When does a Dirac level dive? Critical couplings of the softened Coulomb field 1/√(r² + 1)

In the continuum in three dimensions (ħ = c = 1, unit mass), the radial Dirac equations are G′ + κG/r = (1 + E − V)F and F′ − κF/r = (1 − E + V)G. Here V = −ζf, with f = 1/√(r² + 1). For κ = −1, 1 and −2, bound the ζ at which the lowest level reaches the lower continuum, E = −1. Errors are relative to that ζ.

Bounds are rounded outwards (lower ones down, upper ones up). Errors come from the printed numbers.

At E = −1, eliminating F leaves the form ∫[(G′ + κG/r)²/(ζf) + (2 − ζf)G²] dr, which is positive until the level dives. Completing the square with any y(r) gives ζ ≥ inf L, where L = (2 + y′ − 2κy/r)/((1 + y²)f). Setting the form to zero for a trial G, with averages in G², gives ζ ≤ (1 + √(1 + PK))/P, with P = ⟨f⟩ and K = ⟨(G′/G + κ/r)²/f⟩. From a simple start, and with coefficients from convex optimization, each step adds the term that does best and can be rounded and proved in interval arithmetic, with near ties going to the shorter formula. A few of the others, picked by rank, are compared with it, using unrounded and uncertified optima. The tables give L at a few radii, the lower bound's error, and the time to round and prove it. Errors are measured from the middle of a validated node count's interval.

Take κ = −1.
1. With y = 0.5, L = (2 + 1/r)/(1.25f) ≥ 3.32, tightest at r ≈ 0.79.
2. Adding r/√(4 + r²) removes 96% of the error. That gain would be 99.8% as large with 1/(5 + r) and 45% with e^(−2r). With y = 0.001 + 1.22r/√(4 + r²), y′ + 2y/r = 0.002/r + 2.44(6 + r²)/(4 + r²)^(3/2) and L ≥ 3.842, tightest at r ≈ 0.24 and 1.1.
3. Adding r/(5 + r) removes 69% of the error. That gain would be 96% as large with e^(−0.2r) and 1.9% with 1/(0.2 + r). The constant drops out. With y = 0.3r/√(4 + r²) + 2.55r/(5 + r), y′ + 2y/r = 0.6(6 + r²)/(4 + r²)^(3/2) + 2.55(15 + 2r)/(5 + r)² and L ≥ 3.856, tightest at r ≈ 0.81.
4. Adding r/√(0.04 + r²) removes 57% of the error. That gain would be 85% as large with r/(0.2 + r) and 6.1% with r/(0.0025 + r²). With y = 0.4r/√(4 + r²) + 2.31r/(5 + r) − 0.0073r/√(0.04 + r²), y′ + 2y/r = 0.8(6 + r²)/(4 + r²)^(3/2) + 2.31(15 + 2r)/(5 + r)² − 0.0365(3 + 50r²)/(1 + 25r²)^(3/2) and L ≥ 3.8596, tightest at r ≈ 0.56 and 1.6.
A node count gives 3.86230 < ζ < 3.86231.
step | L(0.2) | L(0.49) | L(0.89) | L(1.5) | L(3) | error | time
1 | 5.71 | 3.60 | 3.35 | 3.85 | 5.90 | 14% | 8 ms
2 | 3.843 | 3.847 | 3.845 | 3.858 | 4.328 | 0.53% | 40 ms
3 | 3.9118 | 3.8648 | 3.8562 | 3.8573 | 3.9027 | 0.16% | 60 ms
4 | 3.8634 | 3.8599 | 3.8615 | 3.8598 | 3.9315 | 0.070% | 0.1 s
G = r e^(−1.4r) has P ≈ 0.708719 and K = ⟨1.4²/f⟩ ≈ 2.97731, so ζ ≤ 3.900 (0.98%). G = r^(3/2) e^(−2r) has P ≈ 0.724166 and K = ⟨(0.5/r − 2)²/f⟩ ≈ 3.14263, so ζ ≤ 3.881 (0.48%).

Take κ = 1.
1. With y = −0.5, L = (2 + 1/r)/(1.25f) ≥ 3.32, tightest at r ≈ 0.79.
2. Adding 1/√r removes 96% of the error. That gain would be 97% as large with r/(0.2 + r). With y = 1.5 − 1.847/√r, y′ − 2y/r = −3/r + 4.6175/r^(3/2) and L ≥ 4.528, tightest at r ≈ 0.50 and 1.5.
3. Adding r/√(1 + r²) removes 54% of the error. That gain would be 95% as large with r/(4 + r²). With y = 2.8 − 2.497/√r − 0.923r/√(1 + r²), y′ − 2y/r = −5.6/r + 6.2425/r^(3/2) + 0.923(1 + 2r²)/(1 + r²)^(3/2) and L ≥ 4.557, tightest at r ≈ 0.35 and 1.3.
A node count gives 4.58219 < ζ < 4.58220.
step | L(0.2) | L(0.53) | L(0.96) | L(1.6) | L(3) | error | time
1 | 5.71 | 3.52 | 3.37 | 3.96 | 5.90 | 28% | 5 ms
2 | 4.975 | 4.530 | 4.568 | 4.533 | 5.027 | 1.2% | 70 ms
3 | 4.661 | 4.577 | 4.566 | 4.568 | 4.845 | 0.55% | 0.1 s
G = r² e^(−1.9r) has P ≈ 0.633003 and K = ⟨(3/r − 1.9)²/f⟩ ≈ 4.19791, so ζ ≤ 4.601 (0.41%). G = r^(5/2) e^(−2.3r) has P ≈ 0.632057 and K = ⟨(3.5/r − 2.3)²/f⟩ ≈ 4.12242, so ζ ≤ 4.5864 (0.092%).

Take κ = −2.
1. With y = 0.6, L = (2 + 2.4/r)/(1.36f) ≥ 4.56, tightest at r ≈ 1.1.
2. Adding r e^(−0.2r) removes 97% of the error. That gain would be 97% as large with r/(5 + r). The constant drops out. With y = 0.664r e^(−0.2r), y′ + 4y/r = 0.1328(25 − r)e^(−0.2r) and L ≥ 5.031, tightest at r ≈ 1.1.
3. Adding r/(5 + r) removes 57% of the error. That gain would be 97% as large with r/√(0.04 + r²). With y = 0.4r e^(−0.2r) + 1.298r/(5 + r), y′ + 4y/r = (2 − 0.08r)e^(−0.2r) + 1.298(25 + 4r)/(5 + r)² and L ≥ 5.0386, tightest at r ≈ 0.86 and 2.0.
A node count gives 5.04435 < ζ < 5.04436.
step | L(0.4) | L(0.72) | L(1.2) | L(1.8) | L(3) | error | time
1 | 6.34 | 4.83 | 4.59 | 5.05 | 6.51 | 9.6% | 7 ms
2 | 5.096 | 5.041 | 5.031 | 5.040 | 5.191 | 0.26% | 30 ms
3 | 5.0837 | 5.0410 | 5.0419 | 5.0396 | 5.0836 | 0.11% | 50 ms
G = r² e^(−1.9r) has P ≈ 0.633003 and K = ⟨1.9²/f⟩ ≈ 6.09692, so ζ ≤ 5.063 (0.37%). G = r^(5/2) e^(−2.4r) has P ≈ 0.646505 and K = ⟨(0.5/r − 2.4)²/f⟩ ≈ 6.37555, so ζ ≤ 5.0474 (0.060%).

The local and trial bounds alone prove that κ = −1 dives before κ = 1, and prove that κ = 1 dives before κ = −2.